Free energy of the three-state Potts antiferromagnet on a two-dimensional net with coordination 5 and 6

The infinite net has sites A, B, C and D in each cell (x,y). The bonds are A–B, A–B(1,0), A–C, A–C(0,−1), A–D(0,−1), B–C, B–C(−1,0), B–D, B–D(0,−1), C–D, C–D(1,0) and their translates, where a bare letter means cell 0. Each site has one of the colours a, b, c, and δᵢⱼ is 1 for equal colours and 0 otherwise. The Boltzmann weight has a factor (2/3)^δᵢⱼ for each bond. Z sums these weights on a box of N sites with free boundaries. Bound p = lim (ln Z)/N, which is −βf per site.

Bounds are rounded outwards (lower ones down, upper ones up). Gaps and percentages come from the printed numbers.

The best product state found is uniform. By Gibbs–Bogoliubov, p is at least any state's entropy plus its mean log weight, here ln 3 + (11/12) ln(2/3), so p ≥ 0.7269.

Order the sites by y, then x, then letter, and write the weight as a product of one factor W per site, which depends on that site and on a few earlier ones, its shield. Summing over the last site turns its W into a number R(shield), and so on backwards, so each site multiplies Z by between min R and max R. Moving a positive factor from some sites in one W to their translates in another leaves p unchanged, and can make R more even. Each site is numbered 0, and its shield 1, 2, … is the first k of its list, but always includes those before the semicolon, with which it interacts.
A: D(0,−1), C(0,−1); C(−1,0), D(1,−1), A(−1,0), C(1,−1), D(2,−1), D(−1,0)
B: A, C(−1,0), A(−1,0), D(0,−1); D(1,−1), D(−1,0), C(1,−1), D(2,−1)
C: B, A; D(1,−1), C(−1,0), C(1,−1), D(2,−1), D(−1,0), C(2,−1)
D: C, B, C(−1,0); D(−1,0), D(−2,0), C(−2,0), D(1,−1), A
Shield states are listed up to permuting the colours.

With nothing moved, only the sites that interact with site 0 matter.
A: W = (2/3)^(δ₀₁ + δ₀₂), so R(aa) = 4/9 + 2 = 22/9, R(ab) = 2×2/3 + 1 = 7/3.
B: W = (2/3)^(δ₀₁ + δ₀₂ + δ₀₃ + δ₀₄), so R(aaaa) = 16/81 + 2 = 178/81, R(aaab) = R(aaba) = R(abaa) = R(abbb) = 8/27 + 2/3 + 1 = 53/27, R(aabb) = R(abab) = R(abba) = 2×4/9 + 1 = 17/9, and otherwise R = 16/9.
C: W = (2/3)^(δ₀₁ + δ₀₂), so R(aa) = 4/9 + 2 = 22/9, R(ab) = 2×2/3 + 1 = 7/3.
D: W = (2/3)^(δ₀₁ + δ₀₂ + δ₀₃), so R(aaa) = 8/27 + 2 = 62/27, R(aab) = R(aba) = R(abb) = 4/9 + 2/3 + 1 = 19/9, R(abc) = 3×2/3 = 2.
Hence 7/3 × 16/9 × 7/3 × 2 ≤ e^(4p) ≤ 22/9 × 178/81 × 22/9 × 62/27, and 0.740 ≤ p ≤ 0.852.

At k = 2, move factors from 1,2 of A to 0,1 of D; 1,4 of B to 0,1 of A; 2,3 of B to 0,2 of C; 1,2 of C to 0,1 of B; 2,3 of D to 0,2 of B and 1,2 of D to 0,1 of C.
A: W = (2/3)^(δ₀₁ + δ₀₂) · (21/22)^δ₁₂ · (17/16)^δ₀₁, so R(aa) = 119/264 + 2×21/22 = 623/264, R(ab) = 17/24 + 2/3 + 1 = 19/8.
B: W = (2/3)^(δ₀₁ + δ₀₂ + δ₀₃ + δ₀₄) · (16/17)^δ₁₄ · (17/18)^(−δ₀₂ + δ₂₃) · (23/22)^δ₀₁, so R(aaaa) = 0.194 + 2×0.889 = 1.972, R(aaab) = 1.884, R(aaba) = 1.877, R(aabb) = 1.936, R(aabc) = 1.825, R(abaa) = 1.897, R(abab) = 1.935, R(abac) = 1.837, R(abba) = 0.413 + 0.418 + 0.889 = 1.720, R(abbb) = 1.899, R(abbc) = 1.732, R(abca) = 1.729, R(abcb) = 1.834, R(abcc) = 1.847.
C: W = (2/3)^(δ₀₁ + δ₀₂) · (18/17)^δ₀₂ · (22/23)^δ₁₂ · (32/31)^δ₀₁, so R(aa) = 0.4646 + 2×0.9565 ≈ 2.378, R(ab) = 0.688 + 0.706 + 1 = 2.394.
D: W = (2/3)^(δ₀₁ + δ₀₂ + δ₀₃) · (22/21)^δ₀₁ · (17/18)^δ₂₃ · (31/32)^δ₁₂, so R(aaa) = 0.284 + 2×0.915 = 2.114, R(aab) = 0.451 + 0.646 + 0.969 = 2.066, R(aba) = 0.4656 + 0.6667 + 1 ≈ 2.132, R(abb) = 0.660 + 0.420 + 0.944 = 2.024, R(abc) = 0.698 + 2×0.667 = 2.032.
Hence, rounding outwards, 623/264 × 1.720 × 2.377 × 2.023 ≤ e^(4p) ≤ 19/8 × 1.973 × 2.395 × 2.133, and 0.742 ≤ p ≤ 0.794.

At k = 4, move factors from 1,2 of A to 0,1 of D; 1,4 of B to 0,1 of A; 3,4 of B to 0,4 of A; 2,3 of B to 0,2 of C; 1,2 of C to 0,1 of B; 2,3 of D to 0,2 of B; 1,2 of D to 0,1 of C and 1,3 of D to 0,4 of C.
A: W = (2/3)^(δ₀₁ + δ₀₂) · (23/24)^δ₁₂ · (22/21)^δ₀₁ · (20/19)^δ₀₄, so R(aaaa) = R(aaba) = 0.470 + 2×0.958 = 2.386, R(aaab) = R(aabb) = R(aabc) = 0.446 + 1.009 + 0.958 = 2.413, R(abaa) = R(abba) = R(abca) = 0.735 + 0.667 + 1 = 2.402, R(abab) = R(abbb) = R(abcb) = 0.698 + 0.702 + 1 = 2.400, R(abac) = R(abbc) = R(abcc) = 0.698 + 0.667 + 1.053 = 2.418.
B: W = (2/3)^(δ₀₁ + δ₀₂ + δ₀₃ + δ₀₄) · (21/22)^(−δ₀₂ + δ₁₄ + δ₂₃) · (19/20)^δ₃₄ · (26/25)^δ₀₁, so R(aaaa) = 1.917, R(aaab) = R(aaba) = 1.899, R(aabb) = 1.832, R(aabc) = 1.818, R(abaa) = 1.820, R(abab) = 0.462 + 0.466 + 1 = 1.928, R(abac) = 1.827, R(abba) = 1.757, R(abbb) = 1.817, R(abbc) = 0.6618 + 0.4444 + 0.6364 ≈ 1.743, R(abca) = 1.744, R(abcb) = 1.826, R(abcc) = 1.744.
C: W = (2/3)^(δ₀₁ + δ₀₂) · (22/21)^δ₀₂ · (25/26)^δ₁₂ · (24/23)^(δ₀₁ + δ₀₄), so R(aaaa) = R(aaba) = 0.487 + 2×0.962 = 2.411, R(aaab) = R(aabb) = R(aabc) = 0.467 + 1.003 + 0.962 = 2.432, R(abaa) = R(abba) = R(abca) = 0.726 + 0.698 + 1 = 2.424, R(abab) = R(abbb) = R(abcb) = 0.69565 + 0.72878 + 1 ≈ 2.424, R(abac) = R(abbc) = R(abcc) = 0.6957 + 0.6984 + 1.0435 ≈ 2.438.
D: W = (2/3)^(δ₀₁ + δ₀₂ + δ₀₃) · (24/23)^(δ₀₁ − δ₁₂ − δ₁₃) · (21/22)^δ₂₃, so R(aaaa) = R(aaab) = 0.2710 + 2×0.8767 ≈ 2.024, R(abba) = R(abbb) = R(abbc) = 0.664 + 0.424 + 0.955 = 2.043, R(abca) = R(abcb) = R(abcc) = 0.6957 + 2×0.6667 ≈ 2.029, and otherwise R = 2.042.
Hence, rounding outwards, 2.386 × 1.742 × 2.410 × 2.024 ≤ e^(4p) ≤ 2.418 × 1.928 × 2.438 × 2.043, and 0.752 ≤ p ≤ 0.787.

Next, arbitrary moved factors are optimized for each side separately, the lower one by a local search. The upper bound is then the Markov entropy decomposition, which replaces the entropy per site by that of a site given its shield. Gaps are relative to Δ = p − 0.7269, the gain over uniformly random states, which is 0.0427 at the midpoint of the best bounds.
k | shield states | p ≥ | p ≤ | gap/Δ | time
2 | 23 | 0.755 | 0.789 | 80% | 0.1 s
3 | 29 | 0.756 | 0.784 | 66% | 0.1 s
4 | 56 | 0.764 | 0.777 | 30% | 0.1 s
5 | 164 | 0.7685 | 0.7704 | 4.4% | 0.2 s
6 | 488 | 0.76931 | 0.76994 | 1.5% | 0.3 s
7 | 1,460 | 0.76947 | 0.76963 | 0.37% | 1 s
8 | 4,376 | 0.769529 | 0.769583 | 0.13% | 10 s

The Bethe approximation, 0.7747, lies 12% of Δ above the best upper bound. At k = 6, the upper bound is 0.852 with nothing moved, no better with one-site factors, 0.77259 with pairs, 0.76997 with triples and 0.76994 with four-site factors, as with all factors.

The local distribution that attains the k = 8 upper bound has, uncertified, ⟨δᵢⱼ⟩ = 0.262, against 0.333 in the product state. With the weight (2/3)^(δᵢⱼ) changed to w^(δᵢⱼ), the bounds on p are these.
w | product state ≥ | k = 6 ≥ | k = 6 ≤
1/3 | 0.139 | 0.342 | 0.358
1/2 | 0.463 | 0.5754 | 0.5791
3/5 | 0.630 | 0.6951 | 0.6965
2/3 | 0.726 | 0.76931 | 0.76994
3/4 | 0.834 | 0.85722 | 0.85741
4/5 | 0.894 | 0.907847 | 0.907923
7/8 | 0.976 | 0.981335 | 0.981347